A sum of squares for three coupled anharmonic coordinates

A particle in three dimensions has H = −∇² + V with V = 9x⁴ + y⁴ − 9x² + xy + 2yz + 9z² (ħ²/2m = 1). E₀ is its lowest energy. Enclose E₀ between a sum of squares and a Gaussian.

Bounds are rounded outwards (lower ones down, upper ones up). Gaps and percentages come from the rounded numbers as printed.

For any real vector field W, H = ΣAᵢ†Aᵢ + U with Aᵢ = ∂ᵢ + Wᵢ and U = V + div W − |W|². So E₀ ≥ min U.

W = (x, y, z) has div W = 3 and |W|² = x² + y² + z², so
  U = 9x⁴ + y⁴ − 10x² + xy − y² + 2yz + 8z² + 3
    = 9(x² − y²/18 − 5/9)² + (35/36)(y² − 37/35)² + (xy + 1/2)² + (1/2)(y + 2z)² + 6z² − 39/35
and E₀ ≥ −39/35 > −1.12.

W = (x, y/2, 5z/2) has div W = 4 and |W|² = x² + y²/4 + 25z²/4, so
  U = 9x⁴ + y⁴ − 10x² + xy − y²/4 + 2yz + 11z²/4 + 4
    = 9(x² − y²/36 − 7/12)² + (143/144)(y² − 75/143)² + (1/2)(xy + 1/2)² + (1/2)(x + y/2)² + (3/8)(y + 8z/3)² + z²/12 + 617/1144
and E₀ ≥ 617/1144 > 0.53.

W = (x + y/4, x/4 + y + z/4, y/4 + 11z/4) has div W = 19/4 and |W|² = 17x²/16 + xy + xz/8 + 9y²/8 + 15yz/8 + 61z²/8, so
  U = 9x⁴ + y⁴ − 161x²/16 − xz/8 − 9y²/8 + yz/8 + 11z²/8 + 19/4
    = 9(x² − 821/1440)² + (y² − 53/80)² + (1/5)(x − 5z/16)² + (1/5)(y + 5z/16)² + 171z²/128 + 63847/46080
and E₀ ≥ 63847/46080 > 1.38.

Upper bound. Let ψ² be Gaussian with covariance C = [[α, κ, λ], [κ, β, ν], [λ, ν, δ]] and mean 0, so that its kinetic energy is tr C⁻¹/4. Here ⟨V⟩ = 27α² + 3β² − 9α + κ + 2ν + 9δ. With α = 1/5, β = 2/5, δ = 1/5, κ = −1/50, λ = 0 and ν = −3/100, E₀ ≤ (3955/3148 + 500/787 + 995/787) + (27/25 + 12/25 − 9/5 − 1/50 − 3/50 + 9/5) < 4.64.

So 1.38 ≤ E₀ ≤ 4.64, a gap of 48% of the zero-point energy (6.79). Numerically (uncertified) E₀ ≈ 4.198. On the same scale the lower bounds −1.12, 0.53 and 1.38 miss it by 78%, 54% and 42%, and the upper by 6.5%.